Raising a lower bound with cutting planes, one fixed square at a time: 6 electrons in 6 orbitals of CuSi⁺ at 4.45 Å

CuSi⁺, with its nuclei 4.45 Å apart along z. We keep 6 electrons in 6 localized RHF/def2-SVP orbitals, and freeze the other 36. Filled in the mean field: 1 = s(Si), 2 = dxy(Cu), 3 = pz(Si). Empty: 4 = px(Si), 5 = py(Si), 6 = s(Cu).

Let a_p and b_p remove an up and a down electron from orbital p, and E_pq = a_p†a_q + b_p†b_q. Then H = Σ h_pq E_pq + ½ Σ (pq|rs) (E_pq E_rs − δ_qr E_ps) is defined by these rounded integrals, with h_pq = h_qp and (pq|rs) = (qp|rs) = (rs|pq). Any others are set to zero. That can drop small repulsion integrals, apart from their mean field, which we add to h. With that and the rounding, this H is only a model of the active space. Energies are in millihartree.
h11 = −1959, h22 = −2295, h33 = −1604, h44 = −1613, h55 = −1613, h66 = −1453, h13 = 32, h16 = 33, h36 = −42
(11|11) = 413, (11|22) = 120, (11|33) = 342, (11|44) = 375, (11|55) = 375, (11|66) = 143, (22|22) = 1022, (22|33) = 144, (22|44) = 116, (22|55) = 116, (22|66) = 355, (33|33) = 319, (33|44) = 305, (33|55) = 305, (33|66) = 156, (44|44) = 375, (44|55) = 333, (44|66) = 135, (55|55) = 375, (55|66) = 135, (66|66) = 264
(13|13) = 71, (14|14) = 81, (15|15) = 81, (16|16) = 8, (26|26) = 6, (34|34) = 19, (35|35) = 19, (36|36) = 29, (45|45) = 21, (46|46) = 2, (56|56) = 2
(11|13) = 6, (11|16) = −13, (11|36) = 68, (22|13) = −21, (22|16) = 2, (22|36) = −62, (33|13) = 3, (33|16) = −8, (33|36) = 53, (44|13) = 8, (44|16) = −11, (44|36) = 57, (55|13) = 8, (55|16) = −11, (55|36) = 57, (66|13) = −18, (66|36) = −33
(13|16) = 22, (13|36) = 8, (14|34) = 4, (14|46) = −3, (15|35) = 4, (15|56) = −3, (16|36) = −3, (34|46) = 6, (35|56) = 6

E₀ is the lowest energy of this finite-basis H for 6 electrons with total spin 0. ⟨H⟩ is linear in the moments γ_pq = ⟨E_pq⟩ and Γ(pq|rs) = ⟨E_pq E_rs⟩ − δ_qr γ_ps, the spin-free one- and two-electron reduced density matrices (RDMs). As H is real, we can take the state to be real, with γ_pq = γ_qp and Γ(pq|rs) = Γ(rs|pq) = Γ(qp|sr). Minimizing ⟨H⟩ over all values of the moments that meet a chosen set of necessary conditions is a semidefinite program, and gives a lower bound (the variational 2-RDM method, or bootstrap).

Our operators are the excitations E_pq, the triplet excitations M_pq = √6 b_p†a_q, the singlet pairs S_pq = b_q a_p + b_p a_q, the triplet pairs T_pq = √6 a_q a_p, the hole pairs S† and T†, and c_p = √2 a_p and c†. The square roots only clear fractions. Averaging a state over all directions of its spin leaves γ and Γ unchanged, so we always do so, for trial states too. Then γ and Γ determine the averages of our operators' products, through ⟨a_p†a_q⟩ = γ_pq/2, ⟨a_p†b_r†b_s a_q⟩ = [2Γ(pq|rs) + Γ(ps|rq)]/6 and ⟨a_p†a_r†a_s a_q⟩ = [Γ(pq|rs) − Γ(ps|rq)]/6, and the same with a and b exchanged.

The N-representability conditions that we impose are:
- Sum rules, two for the number of electrons and one for the total spin: Σ γ_pp = 6, Σ_r Γ(pq|rr) = 5γ_pq and Σ_r Γ(pr|rq) = −γ_pq.
- The square O†O has ⟨O†O⟩ ≥ 0 for every real combination O of the operators in a chosen basis, so that their moment matrix ⟨A†B⟩ is positive semidefinite. It has a block for each type of operator, and the constant 1 counts as type E. Complete blocks give the P (S, T), Q (S†, T†) and G (E, M) conditions.

For a cubic operator O, the three-body terms cancel in the anticommutator {O†, O} = O†O + OO†, which we take as its square. So ⟨{O†, O}⟩ ≥ 0 is one more condition on the same moments (Erdahl). Cubic operators in the basis get blocks of their own, with entries ⟨{A†, B}⟩. The blocks Ec and Ma hold the products E_pq c_r (spin 1/2) and M_pq a_r (spin 3/2), and if complete they give the T2 condition. Sc and Ta hold S_pq c_r (spin 1/2) and T_pq a_r (spin 3/2), and give T1. Not all are independent, as S_pq c_r + S_qr c_p + S_rp c_q = 0.

This H is small enough to diagonalize, so we do that first. To make a trial state, we take the main kets of the exact lowest state, and optimize and round their amplitudes. This trial state, which we don't normalize, gives an upper bound. In its kets, pq creates the singlet pair a_p†b_q† + a_q†b_p†, and pp creates a_p†b_p†.
ψ = 200|11 22 33⟩ − 35|11 22 44⟩ − 35|11 22 55⟩ − 22|22 33 44⟩ − 22|22 33 55⟩ − 20|11 22 66⟩ − 16|11 22 36⟩ + 10|22 44 55⟩ + 3|13 22 44⟩ + 3|13 22 55⟩ + 3|22 36 44⟩ + 3|22 36 55⟩ + 3|22 44 66⟩ + 3|22 55 66⟩
Its energy is U ≈ −7707.513, and its correlation energy, counted from its first ket, is 28. The orbitals hold 1.95, 2.00, 1.85, 0.08, 0.08 and 0.03 electrons, each rounded separately. By the gap we mean U minus the lower bound, and by a gain or loss a rise or fall of the lower bound. We also use E₀ to judge our progress and decide when to stop.

We start with every linear and quadratic operator in the basis. The bound is then −7718.49.

Instead of enlarging the basis, we now add cutting planes: single conditions ⟨{O†, O}⟩ ≥ 0, in which O has up to 6 terms with fixed coefficients. The most violated cut on a few operators is the lowest eigenvector of their moment matrix at the minimizer. We also try 1 − θ times that matrix plus θ times the trial state's, which favours an O that nearly annihilates ψ. The eigenvectors are scaled and rounded to integers.

If the square averages to −v at the minimizer and to s in ψ, then moving the minimizer a fraction v/(v + s) of the way to ψ satisfies the cut. So its gain has the ceiling gap × v/(v + s). At each step we search the cubic operators for small sets that give a violated cut, and shortlist up to ten by cheap estimates that use ψ. We make their cuts for θ = 0, 0.5, 0.8 and 0.95, and discard any that the minimizer satisfies. We try the rest by solving again, and keep the best. Those that we show or work through are picked afterwards: the winner, and a random sample that favours cuts from the same set. Choices are made before rounding, and ties or very near ties are broken arbitrarily. Gains, losses and computed bounds follow from the rounded gaps, so a very small gain or loss shows as zero. Moments, matrix entries, weights and other diagnostics are each rounded from unrounded values, so they can disagree in the last digits, or show as zero when small. Numbers are computed in floating point unless they are called proved. Proved bounds are rounded outwards, and the windows between them come from the printed numbers, as do percentages. By the minimizer we mean the optimal moments, taken near their analytic centre if they aren't unique.

The dual solution is a certificate: it writes ⟨H⟩ as the bound plus nonnegative terms, such as weighted squares. A term's slack is its value in ψ, so the slacks add up to the gap and show where the bound, or ψ, falls short. In a tight certificate, an operator's square can therefore have a large weight only if the operator nearly annihilates ψ. A certificate's split into squares isn't unique, so squares that we quote in different places can come from different splits.

Step 1. The gap is 10.98. We try 16 cuts, and show 6.
Terms with most slack, taking at most one from each block: the square of E11 + 0.96 E44 + 0.96 E55 − 3.6 + … with weight 294 has 8.3.
The minimizer has γ66 = 0.32 (0.03 in ψ). For A = S26c3 and B = S66c2,
⟨{A†, A}⟩ = 4 − 2γ22 − 2γ33 − 2γ66 + Γ(22|33) + 2Γ(22|66) + 2Γ(26|62) + Γ(33|66) = 0.186
⟨{A†, B}⟩ = 2γ36 + 2Γ(23|62) − 2Γ(36|66) = −0.277, ⟨{B†, B}⟩ = 8 − 4γ22 − 8γ66 + 4Γ(22|66) + 4Γ(66|66) = 0.128
In ψ, these entries are 0.012; −0.030, 0.075.
θ | O | ⟨{O†, O}⟩ | in ψ | ceiling | gain
0 | A + B | −0.24 | 0.027 | 9.9 | 1.15
0.8 | 3A + 2B | −1.1 | 0.05 | 10.5 | 0.77
0.95 | 2A + B | −0.24 | 0.003 | 10.8 | 0.31
0 | 8 M11a6 − M31a3 | −2.8 | 0.23 | 10.1 | 0.28
0.8 | 11 S66c2 − 5 S36c2 + S33c2 | −37 | 0.7 | 10.8 | 5.82
0 | 2 S66c2 − S36c2 | −1.0 | 0.11 | 9.9 | 2.06
We keep the square of 11 S66c2 − 5 S36c2 + S33c2. To see why S66c2 and S33c2 go together, note that S66c2|11 22 66⟩ = S33c2|11 22 33⟩. These kets have amplitudes −20 and 200 in ψ, so they cancel in S66c2 + 0.1 S33c2. Its square averages to 0.00023 in ψ, against 0.075 for S66c2 alone.

Step 2. The gap is 5.16. We try 14 cuts, and show 8.
Slack in each block or other part of the certificate, leaving out any that rounds to zero: E 3.8, M 0.2, S 0.4, S† 0.6, cuts 0.2.
The minimizer has γ66 = 0.17 (0.03 in ψ) and Γ(22|33) = 3.25 (3.71 in ψ). For A = S36c2, B = S66c2 and C = S13c2,
⟨{A†, A}⟩ = 4 − 2γ22 − 2γ33 − 2γ66 + Γ(22|33) + Γ(22|66) + 2Γ(33|66) + 2Γ(36|63) = 0.136
⟨{A†, B}⟩ = −4γ36 + 2Γ(22|36) + 4Γ(36|66) = 0.2645, ⟨{B†, B}⟩ = 8 − 4γ22 − 8γ66 + 4Γ(22|66) + 4Γ(66|66) = 0.27
⟨{A†, C}⟩ = −2γ16 + 2Γ(13|36) + Γ(16|22) + 2Γ(16|33) = 0.06, ⟨{B†, C}⟩ = 4Γ(16|36) = 0.51, ⟨{C†, C}⟩ = 4 − 2γ11 − 2γ22 − 2γ33 + Γ(11|22) + 2Γ(11|33) + 2Γ(13|31) + Γ(22|33) = 3.21
In ψ, these entries are 0.05; 0.061, 0.075; 0.00, 0.00, 3.62.
θ | O | ⟨{O†, O}⟩ | in ψ | ceiling | gain
0 | 7A − 6B + C | −7.9 | 3.6 | 3.5 | 0.15
0.5 | 12A − 10B + C | −22 | 3.7 | 4.4 | 0.17
0.8 | 5A − 4B | −2.9 | <0.01 | 5.2 | 0.10
0.95 | 4A − 3B | −1.7 | 0.01 | 5.1 | 0.10
0.8 | 5 M11a2 − M12a3 | −0.64 | 0.016 | 5.0 | 0.28
0 | M33a6 + M63a6 | −0.17 | 0.002 | 5.1 | 0.05
0 | S14c5 − S15c4 | −0.13 | 0 | 5.2 | 0.41
0.95 | 2 S36c2 − 2 S66c2 − S23c6 | −0.74 | 0.001 | 5.2 | 0.10
We keep the square of S14c5 − S15c4. Since S15c4 takes an electron from the nearly empty px(Si), and its adjoint puts an electron into the nearly full s(Si), both nearly annihilate ψ, and its square averages to about 0 there.

Step 3. The gap is 4.75. We try 21 cuts, and show 5.
Terms with most slack: the square of E11 + 0.96 E44 + 0.96 E55 − 3.58 + … with weight 147 has 2.9.
The minimizer has γ66 = 0.17 (0.03 in ψ). For A = S36c2, B = S66c2 and C = S16c2,
⟨{A†, A}⟩ = 4 − 2γ22 − 2γ33 − 2γ66 + Γ(22|33) + Γ(22|66) + 2Γ(33|66) + 2Γ(36|63) = 0.116
⟨{A†, B}⟩ = −4γ36 + 2Γ(22|36) + 4Γ(36|66) = 0.230, ⟨{B†, B}⟩ = 8 − 4γ22 − 8γ66 + 4Γ(22|66) + 4Γ(66|66) = 0.252
⟨{A†, C}⟩ = −2γ13 + Γ(13|22) + 2Γ(13|66) + 2Γ(16|63) = −0.007, ⟨{B†, C}⟩ = −4γ16 + 2Γ(16|22) + 4Γ(16|66) = −0.132, ⟨{C†, C}⟩ = 4 − 2γ11 − 2γ22 − 2γ66 + Γ(11|22) + 2Γ(11|66) + 2Γ(16|61) + Γ(22|66) = 0.23
In ψ, these entries are 0.04924; 0.06074, 0.07511; 0, 0, 0.059.
θ | O | ⟨{O†, O}⟩ | in ψ | ceiling | gain
0 | 2A − 2B − C | −0.64 | 0.070 | 4.3 | 0.23
0.5 | 4A − 3B − C | −1.9 | 0.07 | 4.6 | 0.19
0.95 | 9A − 7B − C | −8.7 | 0.07 | 4.7 | 0.16
0.5 | 18 E13c1 + 9 E11c3 − 3 E66c1 + 2 E44c1 + 2 E55c1 − E16c6 | −14 | 3.5 | 3.8 | 0.52
0.8 | 12 E13c1 + 6 E11c3 + E44c1 + E55c1 − E66c1 | −3.6 | 0.21 | 4.5 | 0.36
We keep the square of 18 E13c1 + 9 E11c3 − 3 E66c1 + 2 E44c1 + 2 E55c1 − E16c6. Note that E13c1|11 22 33⟩ = −0.5 E11c3|11 22 33⟩. So this ket of ψ is annihilated by E13c1 + 0.5 E11c3. Its square averages to 0.004 in ψ, against 2.0 for E13c1 alone.

Step 4. The gap is 4.23. We try 8 cuts, and show 4.
The minimizer has Γ(13|31) = −1.61 (−1.81 in ψ; coefficient 71 in ⟨H⟩) and Γ(11|66) = 0.29 (0.06 in ψ). For A = M11a3 and B = M11a6,
⟨{A†, A}⟩ = 3γ11 − 3Γ(11|11) − Γ(11|33) − 2Γ(13|31) = −0.004
⟨{A†, B}⟩ = −Γ(11|36) − 2Γ(13|61) = 0.0326, ⟨{B†, B}⟩ = 3γ11 − 3Γ(11|11) − Γ(11|66) − 2Γ(16|61) = −0.006
In ψ, these entries are 0; 0, 0.0024.
θ | O | ⟨{O†, O}⟩ | in ψ | ceiling | gain
0 | A − B | −0.075 | 0.0024 | 4.1 | 0.22
0.95 | 2A − B | −0.15 | 0.002 | 4.2 | 0.19
0.95 | M33a6 + M63a6 | −0.11 | 0.002 | 4.2 | 0.08
0.8 | S44c1 − S55c1 | −0.16 | 0 | 4.2 | 0.16
We keep the square of M11a3 − M11a6.

Step 5. The gap is 4.01. We try 14 cuts, and show 4.
The minimizer has γ44 = 0.15 (0.08 in ψ) and γ55 = 0.15 (0.08 in ψ). For A = S44c1 and B = S55c1,
⟨{A†, A}⟩ = 8 − 4γ11 − 8γ44 + 4Γ(11|44) + 4Γ(44|44) = 0.28
⟨{A†, B}⟩ = 4Γ(45|45) = 0.37, ⟨{B†, B}⟩ = 8 − 4γ11 − 8γ55 + 4Γ(11|55) + 4Γ(55|55) = 0.28
In ψ, these entries are 0.32; 0.32, 0.32.
θ | O | ⟨{O†, O}⟩ | in ψ | ceiling | gain
0 | A − B | −0.18 | 0 | 4.0 | 0.19
0.5 | 4 M11a6 + M41a4 + M51a5 | −0.41 | 0.039 | 3.7 | 0.08
0.95 | 9 M62a6 − 8 M12a6 + 4 M32a3 + 4 M32a6 − M31a2 | −5.4 | 0.25 | 3.8 | 0.04
0.5 | 6 S33c6 − 5 S13c6 − 2 S66c1 + 2 S66c3 + S44c6 + S55c6 | −7.9 | 2.3 | 3.1 | 0.03
We keep the square of S44c1 − S55c1.

Step 6. The gap is 3.82. We try 14 cuts, and show 5.
The minimizer has γ33 = 1.63 (1.85 in ψ) and γ36 = −0.20 (−0.13 in ψ; coefficient −84 in ⟨H⟩). For A = M63a6 and B = M33a6,
⟨{A†, A}⟩ = 3γ66 − Γ(33|66) − 2Γ(36|63) − 3Γ(66|66) = 0.097
⟨{A†, B}⟩ = 3γ36 − 3Γ(33|36) − 3Γ(36|66) = −0.196, ⟨{B†, B}⟩ = 3γ33 − 3Γ(33|33) − Γ(33|66) − 2Γ(36|63) = 0.188
In ψ, these entries are 0; 0, 0.0024.
θ | O | ⟨{O†, O}⟩ | in ψ | ceiling | gain
0 | 3A + 2B | −0.73 | 0.010 | 3.8 | 0.10
0 | 22 E13c1 + 11 E11c3 + 3 E36c1 − 3 E66c1 + 2 E44c1 + 2 E55c1 | −5.9 | 2.3 | 2.75 | 0.16
0 | 6 M11a2 − M12a3 | −0.39 | 0.007 | 3.8 | 0.07
0.8 | 2 S45c1 − S14c5 | −0.22 | 0 | 3.8 | 0.11
0.95 | 2 S45c1 − S15c4 | −0.22 | 0 | 3.8 | 0.11
We keep the square of 22 E13c1 + 11 E11c3 + 3 E36c1 − 3 E66c1 + 2 E44c1 + 2 E55c1.

Step 7. The gap is 3.66. We try 13 cuts, and show 5.
The minimizer has γ55 = 0.15 (0.08 in ψ) and γ44 = 0.15 (0.08 in ψ). For A = S45c1 and B = S14c5,
⟨{A†, A}⟩ = 4 − 2γ11 − 2γ44 − 2γ55 + Γ(11|44) + Γ(11|55) + 2Γ(44|55) + 2Γ(45|54) = −0.043
⟨{A†, B}⟩ = −2 + γ11 + γ44 + γ55 − Γ(11|44) − Γ(14|41) + Γ(15|51) − Γ(44|55) − Γ(45|54) = 0.022, ⟨{B†, B}⟩ = 4 − 2γ11 − 2γ44 − 2γ55 + 2Γ(11|44) + Γ(11|55) + 2Γ(14|41) + Γ(44|55) = −0.01
In ψ, these entries are 0; 0, 0.
θ | O | ⟨{O†, O}⟩ | in ψ | ceiling | gain
0 | 2A − B | −0.27 | 0 | 3.7 | 0.12
0 | 5 M11a3 + M13a6 | −0.65 | 0.33 | 2.43 | 0.06
0 | M33a6 + M63a6 | −0.10 | 0.002 | 3.6 | 0.07
0.8 | 2 S45c1 − S15c4 | −0.27 | 0 | 3.7 | 0.12
0.8 | 3 S36c2 − 3 S66c2 − 2 S23c6 − S16c2 | −1.6 | 0.07 | 3.5 | 0.04
We keep the square of 2 S45c1 − S14c5. Since S14c5 takes an electron from the nearly empty px(Si), and its adjoint puts an electron into the nearly full s(Si), both nearly annihilate ψ, and its square averages to about 0 there.

Step 8. The gap is 3.54. We try 16 cuts, and show 5.
The minimizer has γ33 = 1.65 (1.85 in ψ) and γ36 = −0.20 (−0.13 in ψ; coefficient −84 in ⟨H⟩). For A = M33a6 and B = M63a6,
⟨{A†, A}⟩ = 3γ33 − 3Γ(33|33) − Γ(33|66) − 2Γ(36|63) = 0.10
⟨{A†, B}⟩ = 3γ36 − 3Γ(33|36) − 3Γ(36|66) = −0.156, ⟨{B†, B}⟩ = 3γ66 − Γ(33|66) − 2Γ(36|63) − 3Γ(66|66) = 0.086
In ψ, these entries are 0.002; 0, 0.
θ | O | ⟨{O†, O}⟩ | in ψ | ceiling | gain
0 | A + B | −0.13 | 0.002 | 3.5 | 0.12
0.8 | 7 M11a2 − M12a3 | −0.49 | 0.003 | 3.5 | 0.03
0.5 | 2 S23c6 − 2 S36c2 + 2 S66c2 + S16c2 | −0.88 | 0.074 | 3.3 | 0.05
0.95 | 5 S23c6 + 2 S66c2 | −0.79 | 0.001 | 3.5 | 0.03
0.8 | 4 S36c2 − 3 S66c2 | −1.0 | 0.01 | 3.5 | 0.02
We keep the square of M33a6 + M63a6.

Step 9. The gap is 3.42. We try 23 cuts, and show 8.
Slack by part: E 2.31, M 0.08, S 0.13, S† 0.47, cuts 0.43.
The minimizer has Γ(13|31) = −1.59 (−1.81 in ψ; coefficient 71 in ⟨H⟩). For A = M11a3, B = M11a6, C = M31a3 and D = M13a6,
⟨{A†, A}⟩ = 3γ11 − 3Γ(11|11) − Γ(11|33) − 2Γ(13|31) = −0.0005
⟨{A†, B}⟩ = −Γ(11|36) − 2Γ(13|61) = 0.0032, ⟨{B†, B}⟩ = 3γ11 − 3Γ(11|11) − Γ(11|66) − 2Γ(16|61) = 0.007
⟨{A†, C}⟩ = 3γ13 − 3Γ(11|13) − 3Γ(13|33) = −0.067, ⟨{B†, C}⟩ = −2Γ(13|36) − Γ(16|33) = 0.041, ⟨{C†, C}⟩ = 3γ33 − Γ(11|33) − 2Γ(13|31) − 3Γ(33|33) = 0.27
⟨{A†, D}⟩ = 3Γ(11|16) + Γ(13|36) − Γ(16|33) = −0.094, ⟨{B†, D}⟩ = −3Γ(11|13) + Γ(13|66) − Γ(16|63) = 0.031, ⟨{C†, D}⟩ = 3Γ(13|16) = −0.08, ⟨{D†, D}⟩ = 3γ11 − 2Γ(11|33) − 2Γ(11|66) − Γ(13|31) − Γ(16|61) + Γ(33|66) − Γ(36|63) = 0.69
In ψ, these entries are 0; 0, 0.0024; 0, −0.0024, 0.037; 0, 0.0283, −0.028, 0.33.
θ | O | ⟨{O†, O}⟩ | in ψ | ceiling | gain
0 | 5A − 2B + 2C + D | −1.3 | 0.28 | 2.81 | 0.09
0.5 | 6A − 3B + 2C + D | −2.0 | 0.25 | 3.0 | 0.14
0.8 | 7A − 4B + 2C + D | −2.7 | 0.22 | 3.2 | 0.18
0.95 | 12A − 8B + D + C | −4.5 | 0.05 | 3.4 | 0.26
0 | 6 M11a3 + 2 M31a3 + M13a6 | −1.3 | 0.36 | 2.68 | 0.05
0.5 | 5 M11a3 + 3 M33a6 + 3 M63a6 + 2 M31a3 + M13a6 | −2.2 | 0.25 | 3.1 | 0.12
0.5 | 6 S15c4 + S35c4 | −1.0 | 0.06 | 3.2 | 0.04
0.8 | 2 S26c5 − 2 S56c2 − S35c2 | −0.64 | 0.034 | 3.2 | 0.00
We keep the square of 12 M11a3 − 8 M11a6 + M13a6 + M31a3.

Step 10. The gap is 3.16. We try 18 cuts, and show 6.
Terms with most slack: the square of E11 + 0.97 E44 + 0.96 E55 − 3.72 + … with weight 159 has 2.0; the square of S11† + 0.14 S44† + 0.14 S55† + 0.13 S22† + … with weight 132 has 0.42.
The minimizer has Γ(11|33) = 3.28 (3.62 in ψ) and γ44 = 0.15 (0.08 in ψ). For A = T13a4 and B = T14a6,
⟨{A†, A}⟩ = 6 − 3γ11 − 3γ33 − 3γ44 + Γ(11|33) + Γ(11|44) − Γ(13|31) − Γ(14|41) + Γ(33|44) − Γ(34|43) = −0.023
⟨{A†, B}⟩ = 3γ36 − Γ(11|36) + Γ(13|61) + Γ(34|46) − Γ(36|44) = −0.060, ⟨{B†, B}⟩ = 6 − 3γ11 − 3γ44 − 3γ66 + Γ(11|44) + Γ(11|66) − Γ(14|41) − Γ(16|61) + Γ(44|66) − Γ(46|64) = 0.07
In ψ, these entries are 0.0024; −0.0077, 0.068.
θ | O | ⟨{O†, O}⟩ | in ψ | ceiling | gain
0 | 2A + B | −0.26 | 0.047 | 2.68 | 0.01
0.8 | 3A + B | −0.50 | 0.043 | 2.91 | 0.01
0.95 | 5A + B | −1.1 | 0.05 | 3.0 | 0.01
0.8 | 9 S15c4 − S34c5 | −1.5 | 0.06 | 3.0 | 0.06
0.8 | 6 S15c4 − 5 S45c1 + S35c4 | −2.0 | 0.06 | 3.1 | 0.04
0.95 | S15c4 − S45c1 | −0.053 | 0 | 3.2 | 0.04
We keep the square of 9 S15c4 − S34c5.

Step 11. The gap is 3.10. We try 24 cuts, and show 6.
The minimizer has Γ(22|33) = 3.36 (3.71 in ψ) and γ66 = 0.14 (0.03 in ψ). For A = S23c6, B = S66c2 and C = S12c6,
⟨{A†, A}⟩ = 4 − 2γ22 − 2γ33 − 2γ66 + 2Γ(22|33) + Γ(22|66) + 2Γ(23|32) + Γ(33|66) = 0.0131
⟨{A†, B}⟩ = 2γ36 − 2Γ(22|36) − 2Γ(23|62) − 2Γ(36|66) = −0.0785, ⟨{B†, B}⟩ = 8 − 4γ22 − 8γ66 + 4Γ(22|66) + 4Γ(66|66) = 0.208
⟨{A†, C}⟩ = −2γ13 + 2Γ(12|23) + 2Γ(13|22) + Γ(13|66) = 0.044, ⟨{B†, C}⟩ = 2γ16 − 2Γ(12|26) − 2Γ(16|22) − 2Γ(16|66) = 0.018, ⟨{C†, C}⟩ = 4 − 2γ11 − 2γ22 − 2γ66 + 2Γ(11|22) + Γ(11|66) + 2Γ(12|21) + Γ(22|66) = 0.19
In ψ, these entries are 0.01231; −0.03037, 0.0751; 0, 0, 0.059.
θ | O | ⟨{O†, O}⟩ | in ψ | ceiling | gain
0 | 5A + 2B − C | −0.73 | 0.060 | 2.86 | 0.04
0.8 | 7A + 3B − C | −1.3 | 0.06 | 3.0 | 0.03
0.95 | 15A + 6B − C | −5.0 | 0.07 | 3.1 | 0.01
0.95 | 7 M11a2 − M12a3 | −0.38 | 0.003 | 3.1 | 0.03
0.95 | 25 M11a2 + 6 M12a6 − 4 M12a3 + 4 M42a4 + M31a2 | −9.2 | 0.10 | 3.1 | 0.05
0.5 | 3 S36c2 − 2 S66c2 | −0.22 | 0.015 | 2.90 | 0.01
We keep the square of 25 M11a2 + 6 M12a6 − 4 M12a3 + 4 M42a4 + M31a2.

Steps 12 and 13, showing only what we keep:
step | gap | θ | O | ⟨{O†, O}⟩ | in ψ | ceiling | gain
12 | 3.05 | 0 | 4 S23c6 + 3 S66c2 − 2 S36c2 − S12c6 | −0.92 | 0.065 | 2.85 | 0.04
13 | 3.01 | 0.5 | 13 M11a6 + 11 M63a6 + 9 M33a6 − 9 M61a6 − M61a3 | −8.8 | 0.46 | 2.86 | 0.02

With 13 cuts, the bound is −7710.502 and the gap is 2.989. We stop here, because our limited search finds no candidate that gains much, though a wider one might. These are the cuts' weights in the final certificate, and what each is now worth:
step | gain when added | weight now | loss if removed now
1 | 5.82 | 0.25 | 6.19
2 | 0.41 | 4.6 | 0.20
3 | 0.52 | 0.051 | 0.19
4 | 0.22 | 0 | 0.000
5 | 0.19 | 1.6 | 0.05
6 | 0.16 | 0.026 | 0.10
7 | 0.12 | 0.68 | 0.04
8 | 0.12 | 1.5 | 0.10
9 | 0.26 | 0.11 | 0.19
10 | 0.06 | 0.10 | 0.05
11 | 0.05 | 0.014 | 0.05
12 | 0.04 | 0.043 | 0.01
13 | 0.02 | 0.0056 | 0.02
Putting the cuts' terms into the basis instead (31 more operators), so that the solver can choose the coefficients, leaves a gap of 2.522.

For comparison, we can always take the most violated cut that we find, with θ = 0. To offset the factors √6, we divide the violations in blocks Ma and Ta by 1.5 before comparing them. That gives these cuts and gaps: 6 S66c2 − 3 S36c2 + S33c2 → 7.08; 3 S66c2 − 2 S36c2 → 5.92; 7 S66c2 − S13c2 + S33c2 → 5.72; 5 S33c6 − 3 S13c6 + 2 S66c3 + S44c6 + S55c6 → 5.60; S44c1 − S55c1 → 5.56; S14c5 − S15c4 → 5.33; 7 S13c6 − 5 S33c6 − 4 S16c3 − 3 S11c6 − S44c6 − S55c6 → 5.15; 8 S66c2 + 3 S16c2 − 3 S36c2 + S33c2 → 4.90; 5 M11a6 − 5 M33a6 − 4 M63a6 − 3 M31a3 − 2 M13a6 + M61a3 → 4.51; 14 S66c2 − 4 S16c2 + 2 S33c2 − S13c2 → 4.46. After as many cuts, the search above had 3.10.

Completing every cubic block would leave a gap of 0.229.

The sum-of-squares certificate for the conditions that we chose, rounded to rational numbers and verified in exact arithmetic, proves E₀ ≥ −7710.502.

With the trial state, we have proved −7710.502 ≤ E₀ ≤ −7707.512, a window of 2.990, or 11% of ψ's correlation energy. Our earlier diagonalization gave E₀ ≈ −7707.700, so the lower bound is off by 2.802 and the upper by 0.188.